Boundary terms in a cluster bound for the Hubbard model with exchange on the square bilayer at n = 5/6

Spin-½ electrons move on an infinite two-dimensional lattice with sites A and B in each cell. Each cell's bonds, with the far end's cell offset in brackets, are of two types:
  α: A–A(1,0), B–B(1,0), A–A(0,1), B–B(0,1), with t = 1, J = −1
  β (between the layers): A–B, with t = 2, J = −4
Each site has five bonds.

  H = Σ_bonds [−t T_ij + J S_i·S_j] + Σ_sites U d_i,

with T_ij = Σ_σ (c†_iσ c_jσ + h.c.), n_i = n_i↑ + n_i↓, d_i = n_i↑ n_i↓ and S_i the spin at i. Here U = 5. There are n = 5/6 electrons per site, or 5/3 per cell, and e is the ground-state energy per site.

Take the cluster A00 B00 A01 A10, with sites numbered 1 to 4 in that order. Sites are named by position, so B10 is site B of cell (1,0). Which equalities between the means of equivalent operators raise its lower bound on e most, starting from equal weights?

Bounds are rounded outwards (lower ones down, upper ones up). Gaps and percentages come from the printed numbers.

Averaging a ground state over the lattice's symmetries keeps its energy and gives equivalent terms equal means. All sites are equivalent. So if a cluster operator h has the same total coefficient, for each type of term, as one cell of H − μ Σ n_i, then 2e − (5/3)μ = ⟨h⟩, which is at least the lowest level λ of h over all sectors of particle number and Sᶻ. Each bound has its own best μ, and a cluster's means refer to a mixture of the lowest states of h with the right density. The cluster has the bonds α 13 14, β 12. Equal weights give
  h = −2(T_12 + T_13 + T_14) + 2.5(d_1 + d_2 + d_3 + d_4) − 2(S_1·S_3 + S_1·S_4) − 4 S_1·S_2 − μ[0.5(n_1 + n_2 + n_3 + n_4)],
and e ≥ −2.4271 at μ ≈ 1.36. The largest sector has 36 states. Some of the means that should agree are (uncertified)
  d_1 0.203, d_2 0.073, d_3 0.084;
  n_1 0.916, n_2 0.943, n_3 0.737.

Upper bounds come from trial states. Uncorrelated sites, filled at random so as to minimize just the on-site terms, have energy 0. A Hartree–Fock state (local spins up to 0.39, a net spin of 0.39 per site) gives e ≤ −1.3921. Separate strips holding 4/5 of the bonds, in matrix-product states of bond dimension 50, give e ≤ −1.2455. A gap is the distance from a lower bound to −1.3921, relative to the energy 1.3921 gained over the uncorrelated sites.

If operators F and G are equivalent in the lattice, a multiple of F − G may be added to h, and the best one forces ⟨F⟩ = ⟨G⟩. Below, operators are averaged over the permutations generated by (3 4). We write X_ij = Σ_σ (c†_iσ c_jσ + h.c.) n_i,−σ. For the five types of operator whose means disagree most, among simple ones on up to three orbitals, imposing just the most violated relation gives
  n_2 − n_3, with mean 0.206: e ≥ −2.4031;
  X_23 − X_32, with mean 0.196: e ≥ −2.3863;
  X_13 − X_31, with mean 0.187: e ≥ −2.3742;
  d_1 − d_2, with mean 0.130: e ≥ −2.3796;
  n_2 d_1 − n_1 d_2, with mean 0.119: e ≥ −2.3488.
Each step below makes such trials and keeps the best, reoptimizing all coefficients. An arrow is a translation, and ~ another symmetry.
step | F | G | their sites | ⟨F⟩, ⟨G⟩ before | both after | lower bound | its rise as a share of the starting gap
1 | n_2 d_1 | n_1 d_2 | B00 A00 ~ A00 B00 | 0.155, 0.036 | 0.094 | −2.3488 | 7.6%
2 | n_3 d_1 | n_1 d_3 | A01 A00 ~ A00 A01 | 0.057, 0.025 | 0.039 | −2.3284 | 2.0%
3 | X_23 | X_32 | B00 A01 ~ A01 B00 | 0.338, 0.090 | 0.248 | −2.2951 | 3.2%
4 | X_12 | X_21 | A00 B00 ~ B00 A00 | 0.358, 0.296 | 0.346 | −2.2896 | 0.5%
5 | n_3 | n_1 | A01 → A00 | 0.851, 0.782 | 0.819 | −2.2850 | 0.4%
6 | X_13 | X_31 | A00 A01 ~ A01 A00 | 0.453, 0.386 | 0.453 | −2.2535 | 3.0%
7 | n_2 | n_3 | B00 ~ A01 | 0.877, 0.819 | 0.833 | −2.2500 | 0.3%
8 | d_1 | d_2 | A00 ~ B00 | 0.135, 0.128 | 0.132 | −2.2480 | 0.2%

At step 2 the largest mismatch, 0.262 between n_2 and n_3, would have gained 0.0067, against 0.0204 for the one kept. Steps 1, 2, 3, 4 and 6 bring in operators that h did not contain. Rounded to three decimals, the final certificate, at μ = 1.069, adds to h
  0.199(n_2 d_1 − n_1 d_2) + 2.845(n_3 d_1 − n_1 d_3) + 0.636(X_23 − X_32) + 0.349(X_12 − X_21) + 1.761(n_3 − n_1) + 1.969(X_13 − X_31) + 0.379(n_2 − n_3) + 1.44(d_1 − d_2).
With 0, 1, 2, … electrons the lowest levels are about 0.00, −4.78, −6.273, −6.278, −6.278, −5.77, −4.74, −1.06, 5.72. The proved minimum gives e ≥ [−6.2783 + 1.069 × 5/3]/2 ≥ −2.2484. A separate certificate, not shown, has less rounded coefficients, and its own minimum over all particle numbers gives −2.2480.

Optimizing the weights of H's terms imposes 4 relations and gives −2.2717. Whole families add to that:
family | more relations | lower bound | share of that gap closed
+ X_ij | 3 | −2.2480 | 2.7%
+ n_i d_j | 3 | −2.2683 | 0.4%
+ the families on up to two orbitals together | 6 | −2.2475 | 2.8%
The single families' largest mismatches at the optimized weights are X_23 0.289 against X_32 0.174; n_2 d_3 0.070 against n_3 d_2 0.064.
The last row took <0.1 s from a warm start, and the eight chosen relations reach 99.7% of its gain over their starting point.

The gap 0.8554 of the best bound splits among the terms of H by the difference of their uncertified means:
term | coefficient per site | mean in the bound | in the best trial state | part of the gap
d_i | 5 | 0.130 | 0.020 | −0.550
T_ij on α bonds | −2 | 1.159 | 0.242 | 1.834
S_i·S_j on α bonds | −2 | −0.126 | 0.149 | −0.550
T_ij on β bonds | −1 | 0.946 | 0.433 | 0.513
S_i·S_j on β bonds | −2 | −0.057 | 0.139 | −0.392

Result: −2.2475 ≤ e ≤ −1.3921, a gap of 61%. The lower bound comes from adding the families on up to two orbitals together, by a separate certificate that is not shown.